Rotating before bounding: seven Pauli strings on five qubits

Each site has a spin ½ with Pauli matrices X, Y, Z, and a string is a product of these. Enclose the lowest eigenvalue E₀ of
  (a) H = 3Z₅ + Z₁Z₂ − Z₁Y₃ + 2Z₄Z₅ + 3X₁Y₃Z₄ + 2X₁X₄Z₅ + 2Y₃Z₄X₅
  (b) H = Z₅ + 4Z₁Z₂ + 2Z₁Y₃ + Z₄Z₅ − 2X₁Y₃Z₄ + 3X₁X₄Z₅ + 2Y₃Z₄X₅

Bounds, including intermediate ones, are rounded outwards (lower ones down, upper ones up). Percentages come from the rounded numbers as printed.

(a) A sum Σ aP of mutually anticommuting strings squares to Σ a², so it is at least −√(Σ a²). Splitting the terms into such groups,
  −Z₁Y₃ + 3X₁Y₃Z₄ + 2X₁X₄Z₅ ≥ −√(1 + 9 + 4) = −√14
  2Y₃Z₄X₅ + 3Z₅ ≥ −√(4 + 9) = −√13
  Z₁Z₂ + 2Z₄Z₅ ≥ −3 (term by term)
and E₀ ≥ −3 − √13 − √14 ≥ −10.3473.

A unitary U = exp(iθG/2) keeps the spectrum but changes this bound, so G and θ can be chosen to improve it. A string P that anticommutes with G becomes U†PU = cP + i·sPG, where c = cos θ and s = sin θ. G = Y₁Z₄ with c = 0.96, s = −0.28 sends
  Z₁Z₂ → 0.96Z₁Z₂ − 0.28X₁Z₂Z₄, −Z₁Y₃ → −0.96Z₁Y₃ + 0.28X₁Y₃Z₄, 3X₁Y₃Z₄ → 2.88X₁Y₃Z₄ + 0.84Z₁Y₃
and gives H′ = 3Z₅ + 0.96Z₁Z₂ − 0.28X₁Z₂Z₄ − 0.12Z₁Y₃ + 3.16X₁Y₃Z₄ + 2Z₄Z₅ + 2X₁X₄Z₅ + 2Y₃Z₄X₅.
G = Y₃Z₄Y₅ with c = 0.6, s = 0.8 sends
  3Z₅ → 1.8Z₅ + 2.4Y₃Z₄X₅, 2Z₄Z₅ → 1.2Z₄Z₅ + 1.6Y₃X₅, 2Y₃Z₄X₅ → 1.2Y₃Z₄X₅ − 1.6Z₅
and gives H″ = 0.2Z₅ + 3.6Y₃Z₄X₅ + 0.96Z₁Z₂ − 0.28X₁Z₂Z₄ − 0.12Z₁Y₃ + 3.16X₁Y₃Z₄ + 1.2Z₄Z₅ + 1.6Y₃X₅ + 2X₁X₄Z₅.

Grouping again,
  0.96Z₁Z₂ + 3.16X₁Y₃Z₄ + 2X₁X₄Z₅ ≥ −3.861
  −0.12Z₁Y₃ − 0.28X₁Z₂Z₄ ≥ −0.305
  1.6Y₃X₅ + 0.2Z₅ ≥ −1.613
  3.6Y₃Z₄X₅ + 1.2Z₄Z₅ ≥ −3.795
so E₀ ≥ −9.574.

For an upper bound, use the original H and take these blocks side by side (unnormalized, with Z = 1 on ↑):
  3i|↑↑⟩ + 3|↑↓⟩ + 5i|↓↑⟩ + 5|↓↓⟩ on sites 1 and 3, with ⟨X₁⟩ = 15/17, ⟨Z₁⟩ = −8/17, ⟨Y₃⟩ = −1, ⟨X₁Y₃⟩ = −15/17, ⟨Z₁Y₃⟩ = 8/17
  |↑⟩ on site 2, with ⟨Z₂⟩ = 1
  |↑↑⟩ + 5|↑↓⟩ + |↓↓⟩ on sites 4 and 5, with ⟨Z₄⟩ = 25/27, ⟨Z₅⟩ = −25/27, ⟨X₄Z₅⟩ = −10/27, ⟨Z₄X₅⟩ = 10/27, ⟨Z₄Z₅⟩ = −23/27
A term's mean is the product of its parts' means in the blocks. This gives ⟨H⟩ = 3·(−25/27) − 8/17 − 8/17 + 2·(−23/27) + 3·(−15/17)·(25/27) + 2·(15/17)·(−10/27) + 2·(−1)·(10/27) = −1418/153 ≤ −9.2679.

Hence −9.574 ≤ E₀ ≤ −9.2679, a gap of 3.3% of the trial energy's depth below the spectrum's mean (at 0). Numerically (uncertified) E₀ ≈ −9.3501, so the lower bound has 73% of the slack.

(b) Grouping the terms,
  4Z₁Z₂ − 2X₁Y₃Z₄ + 3X₁X₄Z₅ ≥ −√(16 + 4 + 9) = −√29
  2Y₃Z₄X₅ + Z₅ ≥ −√(4 + 1) = −√5
  2Z₁Y₃ + Z₄Z₅ ≥ −3 (term by term)
and E₀ ≥ −3 − √5 − √29 ≥ −10.6213.

G = Y₁Z₂X₄Z₅ with c = 0.6, s = 0.8 sends
  4Z₁Z₂ → 2.4Z₁Z₂ + 3.2X₁X₄Z₅, 2Z₁Y₃ → 1.2Z₁Y₃ + 1.6X₁Z₂Y₃X₄Z₅, Z₄Z₅ → 0.6Z₄Z₅ − 0.8Y₁Z₂Y₄, 3X₁X₄Z₅ → 1.8X₁X₄Z₅ − 2.4Z₁Z₂
and gives H′ = Z₅ + 5X₁X₄Z₅ + 1.2Z₁Y₃ + 1.6X₁Z₂Y₃X₄Z₅ + 0.6Z₄Z₅ − 0.8Y₁Z₂Y₄ − 2X₁Y₃Z₄ + 2Y₃Z₄X₅.
G = Y₁Z₂Y₃X₄X₅ with c = 0.96, s = −0.28 sends
  Z₅ → 0.96Z₅ + 0.28Y₁Z₂Y₃X₄Y₅, 1.2Z₁Y₃ → 1.152Z₁Y₃ − 0.336X₁Z₂X₄X₅, −0.8Y₁Z₂Y₄ → −0.768Y₁Z₂Y₄ + 0.224Y₃Z₄X₅, 2Y₃Z₄X₅ → 1.92Y₃Z₄X₅ + 0.56Y₁Z₂Y₄
and gives H″ = 0.96Z₅ + 0.28Y₁Z₂Y₃X₄Y₅ + 5X₁X₄Z₅ + 1.152Z₁Y₃ − 0.336X₁Z₂X₄X₅ + 1.6X₁Z₂Y₃X₄Z₅ + 0.6Z₄Z₅ − 0.208Y₁Z₂Y₄ + 2.144Y₃Z₄X₅ − 2X₁Y₃Z₄.

Grouping again,
  1.152Z₁Y₃ − 2X₁Y₃Z₄ − 0.336X₁Z₂X₄X₅ + 5X₁X₄Z₅ ≥ −5.518
  −0.208Y₁Z₂Y₄ + 0.28Y₁Z₂Y₃X₄Y₅ ≥ −0.349
  2.144Y₃Z₄X₅ + 0.96Z₅ ≥ −2.35
  1.6X₁Z₂Y₃X₄Z₅ + 0.6Z₄Z₅ ≥ −1.709
so E₀ ≥ −9.926.

For an upper bound, use the original H and start from the uniform mixture with Z₁Z₂ = Z₁Y₃ = Z₅ = −1, Z₄ = 1. Apply U in turn for
  G = Y₃Y₅, c₁ = 21/29, s₁ = −20/29
  G = Y₁Z₂X₄Z₅, c₂ = 12/13, s₂ = −5/13
  G = Y₁Z₄, c₃ = 24/25, s₃ = 7/25
Only products of the fixed strings have nonzero means in the starting state, so ⟨Z₅⟩ = −c₁ = −21/29, ⟨Z₁Z₂⟩ = ⟨Z₁Y₃⟩ = −c₂c₃ = −288/325, ⟨Z₄Z₅⟩ = −c₁c₂ = −252/377, ⟨X₁Y₃Z₄⟩ = c₂s₃ = 84/325, ⟨X₁X₄Z₅⟩ = s₂ = −5/13, ⟨Y₃Z₄X₅⟩ = s₁ = −20/29. This gives ⟨H⟩ = −21/29 + 4·(−288/325) + 2·(−288/325) − 252/377 − 2·(84/325) + 3·(−5/13) + 2·(−20/29) ≤ −9.7595.

Hence −9.926 ≤ E₀ ≤ −9.7595, a gap of 1.7% of the trial energy's depth below the spectrum's mean (at 0). Numerically E₀ ≈ −9.7712, so the lower bound has 93% of the slack.